Bounds from the relative motion of a pair: 6 electrons (3 up, 3 down) in a 2D trap at coupling 1

In the 2D continuum and in oscillator units, 6 electrons (3 up, 3 down) have H = Σ (pᵢ² + rᵢ²)/2 + Σ 1/rᵢⱼ, with 15 pairs. Bound the lowest energy E.

Final and intermediate bounds are rounded outwards (lower ones down, upper ones up), with their coefficients rounded in the safe direction. Gaps come from the printed bounds.

1. Hall and Post's identity. Σ pᵢ² = ((Σ pᵢ)² + Σ (pᵢ − pⱼ)²)/6, and the same holds for positions. So H is the centre of mass, at 1, plus 1/3 of a sum over pairs of h = −∇² + r²/4 + 3/r. Total spin at least 0 makes at least 3·6·4/8 = 9 of the 15 pairs triplets on average, and those are odd in r. Odd levels lie higher, so that least number is the worst case.

2. The pair. If φu > 0 and Q = r(h − ε)(φu)/φ ≥ 0, then h ≥ ε at that angular momentum, by Barta's inequality. The polynomial u is the series solution of Q = 0, cut off and rounded down.
Even pairs are lowest at ℓ = 0.
ε = 3.07, φ = exp(−0.165r²): Q = −ru″ − (1 − 0.66r²)u′ + (3 − 2.41r + 0.1411r³)u.
Then u = 1 + 3r gives Q ≥ 6.59r − 5.25r² + 0.141r³ + 0.423r⁴ ≥ r(r − 1.926)²(1.7703 + 0.423r), term by term.
ε = 3.293, φ = exp(−0.24r²): Q = −ru″ − (1 − 0.96r²)u′ + (3 − 2.333r + 0.0196r³)u.
Then u = 1 + 3r + 1.66r² gives Q ≥ 0.027r + 0.861r² − 0.6660r³ + 0.0588r⁴ + 0.03253r⁵ ≥ r²(r − 2.1)²(0.195 + 0.03253r), term by term.
Odd pairs are lowest at ℓ = 1.
ε = 3.58, φ = r·exp(−0.225r²): Q = −ru″ − (3 − 0.9r²)u′ + (3 − 1.78r + 0.0475r³)u.
Then u = 1 + r gives Q ≥ 1.22r − 0.88r² + 0.0475r³ + 0.0475r⁴ ≥ r(r − 2.18)²(0.2546 + 0.0475r), term by term.
The first polynomials give E ≥ 1 + 2·3.07 + 3·3.58 = 17.88, and the last E ≥ 1 + 2·3.293 + 3·3.58 = 18.326.

3. A trial state. Fill the unit oscillator's orbitals, labelled by right and left circular quanta: (0,0) (1,0) (0,1) for both spins. The pair distribution follows from the form factors ⟨a|e^(ik·r)|b⟩, quoted without e^(−x/2), where x = k²/2. Each mode contributes the Laguerre polynomial Lₙ(y) on the diagonal, and the squared modulus (m!/n!)y^(n−m)[Lₘ^(n−m)(y)]² between m < n quanta, with y = x/2. The squared form factors between different orbitals are x/2 for (0,0)(1,0), (0,0)(0,1); x²/4 for (1,0)(0,1).
The diagonal form factors sum to 6 − 2x, whose square is 36 − 24x + 4x².
Exchange removes the sum of all squared moduli, 3 + x² (each spin).
Halving the rest, Σ⟨e^(ik·rᵢⱼ)⟩ = (15 − 12x + x²)e^(−x). By Fourier transformation, xʲe^(−x) adds to ⟨rˢ⟩ the Gaussian's value times (−s/2)(1 − s/2)…(j − 1 − s/2).
In Σ⟨1/rᵢⱼ⟩ the powers of x count as 1, 1/2, 3/4 times √(π/2), which gives (15 − 6 + 3/4)·√(π/2) ≤ 12.220.
No particle can lose a quantum, so the centre of mass is in its ground state, and the relative motion has the oscillator energy 4 + 5 = 9, half of it kinetic.

4. The upper bound. Stretching only the relative coordinates by t gives ⟨H⟩ ≤ 1 + 9/(2t²) + 9t²/2 + 12.22/t. At t = 1.29, E ≤ 20.666.

Result: 18.326 ≤ E ≤ 20.666. Relative to the trial energy's rise above the free level, 20.666 − 10 = 10.666, the gaps are 26.1% (first polynomial) and 21.9% (last polynomial). The pair's numerical solution, which guided each ε, would raise 18.326 to 18.577 (uncertified).

Second case. 6 electrons (3 up, 3 down) have H = Σ (pᵢ² + rᵢ²)/2 + Σ 1.7/rᵢⱼ, with 15 pairs.

1. Hall and Post's identity. Σ pᵢ² = ((Σ pᵢ)² + Σ (pᵢ − pⱼ)²)/6, and the same holds for positions. So H is the centre of mass, at 1, plus 1/3 of a sum over pairs of h = −∇² + r²/4 + 5.1/r. Total spin at least 0 makes at least 3·6·4/8 = 9 of the 15 pairs triplets on average, and those are odd in r.

2. The pair.
Even pairs are lowest at ℓ = 0.
ε = 3.9, φ = exp(−0.105r²): Q = −ru″ − (1 − 0.42r²)u′ + (5.1 − 3.48r + 0.2059r³)u.
Then u = 1 + 5.1r gives Q ≥ 22.5r − 15.7r² + 0.205r³ + 1.05r⁴ ≥ r(r − 2.17)²(4.762 + 1.05r), term by term.
ε = 4.25, φ = exp(−0.205r²): Q = −ru″ − (1 − 0.82r²)u′ + (5.1 − 3.43r + 0.0819r³)u.
Then u = 1 + 5.1r + 5.6r² gives Q ≥ 0.18r + 15.2r² − 9.95r³ + 0.417r⁴ + 0.458r⁵ ≥ r²(r − 2.405)²(2.6199 + 0.458r), term by term.
ε = 4.366, φ = exp(−0.245r²): Q = −ru″ − (1 − 0.98r²)u′ + (5.1 − 3.386r + 0.0099r³)u.
Then u = 1 + 5.1r + 5.656r² + 1.841r³ gives Q ≥ 0.006r² + 1.3335r³ − 0.77060r⁴ + 0.055994r⁵ + 0.018225r⁶ ≥ r³(r − 2.87)²(0.1606 + 0.018225r), term by term.
Odd pairs are lowest at ℓ = 1.
ε = 4.44, φ = r·exp(−0.195r²): Q = −ru″ − (3 − 0.78r²)u′ + (5.1 − 2.88r + 0.0979r³)u.
Then u = 1 + 1.7r gives Q ≥ 5.79r − 3.57r² + 0.0979r³ + 0.166r⁴ ≥ r(r − 2.49)²(0.9245 + 0.166r), term by term.
ε = 4.579, φ = r·exp(−0.24r²): Q = −ru″ − (3 − 0.96r²)u′ + (5.1 − 2.659r + 0.0196r³)u.
Then u = 1 + 1.7r + 0.75r² gives Q ≥ 0.011r + 0.936r² − 0.535r³ + 0.0333r⁴ + 0.0147r⁵ ≥ r²(r − 2.81)²(0.1159 + 0.0147r), term by term.
The first polynomials give E ≥ 1 + 2·3.9 + 3·4.44 = 22.12, and the last E ≥ 1 + 2·4.366 + 3·4.579 ≥ 23.46.

3. A trial state. As in the last case.

4. The upper bound. Stretching only the relative coordinates by t gives ⟨H⟩ ≤ 1 + 9/(2t²) + 9t²/2 + 20.774/t. At t = 1.44, E ≤ 26.93.

Result: 23.46 ≤ E ≤ 26.93. Relative to the trial energy's rise above the free level, 26.93 − 10 = 16.93, the gaps are 28.4% (first polynomial) and 20.5% (last polynomial). The pair's numerical solution would raise 23.46 to 23.58 (uncertified).

Third case. 6 electrons (3 up, 3 down) have H = Σ (pᵢ² + rᵢ²)/2 + Σ 2.3/rᵢⱼ, with 15 pairs.

1. Hall and Post's identity. Σ pᵢ² = ((Σ pᵢ)² + Σ (pᵢ − pⱼ)²)/6, and the same holds for positions. So H is the centre of mass, at 1, plus 1/3 of a sum over pairs of h = −∇² + r²/4 + 6.9/r. Total spin at least 0 makes at least 3·6·4/8 = 9 of the 15 pairs triplets on average, and those are odd in r.

2. The pair.
Even pairs are lowest at ℓ = 0.
ε = 4.7, φ = exp(−0.11r²): Q = −ru″ − (1 − 0.44r²)u′ + (6.9 − 4.26r + 0.2016r³)u.
Then u = 1 + 6.9r gives Q ≥ 43.3r − 26.4r² + 0.201r³ + 1.39r⁴ ≥ r(r − 2.47)²(7.067 + 1.39r), term by term.
ε = 4.95, φ = exp(−0.175r²): Q = −ru″ − (1 − 0.7r²)u′ + (6.9 − 4.25r + 0.1275r³)u.
Then u = 1 + 6.9r + 10.8r² gives Q ≥ 0.16r + 50.02r² − 30.66r³ + 0.8797r⁴ + 1.377r⁵ ≥ r²(r − 2.52)²(7.819 + 1.377r), term by term.
ε = 5.11, φ = exp(−0.225r²): Q = −ru″ − (1 − 0.9r²)u′ + (6.9 − 4.21r + 0.0475r³)u.
Then u = 1 + 6.9r + 10.8r² + 5.74r³ gives Q ≥ 0.2r + 0.021r² + 13.62r³ − 8.340r⁴ + 0.513r⁵ + 0.2726r⁶ ≥ r³(r − 2.63)²(1.946 + 0.2726r), term by term.
Odd pairs are lowest at ℓ = 1.
ε = 5.07, φ = r·exp(−0.16r²): Q = −ru″ − (3 − 0.64r²)u′ + (6.9 − 3.79r + 0.1476r³)u.
Then u = 1 + 2.3r gives Q ≥ 12.0r − 7.25r² + 0.147r³ + 0.339r⁴ ≥ r(r − 2.53)²(1.862 + 0.339r), term by term.
ε = 5.28, φ = r·exp(−0.22r²): Q = −ru″ − (3 − 0.88r²)u′ + (6.9 − 3.52r + 0.0564r³)u.
Then u = 1 + 2.3r + 1.54r² gives Q ≥ 0.03r + 4.554r² − 2.654r³ + 0.1297r⁴ + 0.08685r⁵ ≥ r²(r − 2.74)²(0.6056 + 0.08685r), term by term.
ε = 5.347, φ = r·exp(−0.245r²): Q = −ru″ − (3 − 0.98r²)u′ + (6.9 − 3.387r + 0.0099r³)u.
Then u = 1 + 2.3r + 1.56r² + 0.348r³ gives Q ≥ 0.003r + 0.0079r² + 0.1849r³ − 0.1328r⁴ + 0.01544r⁵ + 0.003445r⁶ ≥ r³(r − 2.4)²(0.0319 + 0.003445r), term by term.
The first polynomials give E ≥ 1 + 2·4.7 + 3·5.07 = 25.61, and the last E ≥ 1 + 2·5.11 + 3·5.347 ≥ 27.26.

3. A trial state. As in the last case.

4. The upper bound. Stretching only the relative coordinates by t gives ⟨H⟩ ≤ 1 + 9/(2t²) + 9t²/2 + 28.106/t. At t = 1.56, E ≤ 31.82.

Result: 27.26 ≤ E ≤ 31.82. Relative to the trial energy's rise above the free level, 31.82 − 10 = 21.82, the gaps are 28.5% (first polynomial) and 20.9% (last polynomial). The pair's numerical solution would raise 27.26 to 27.41 (uncertified).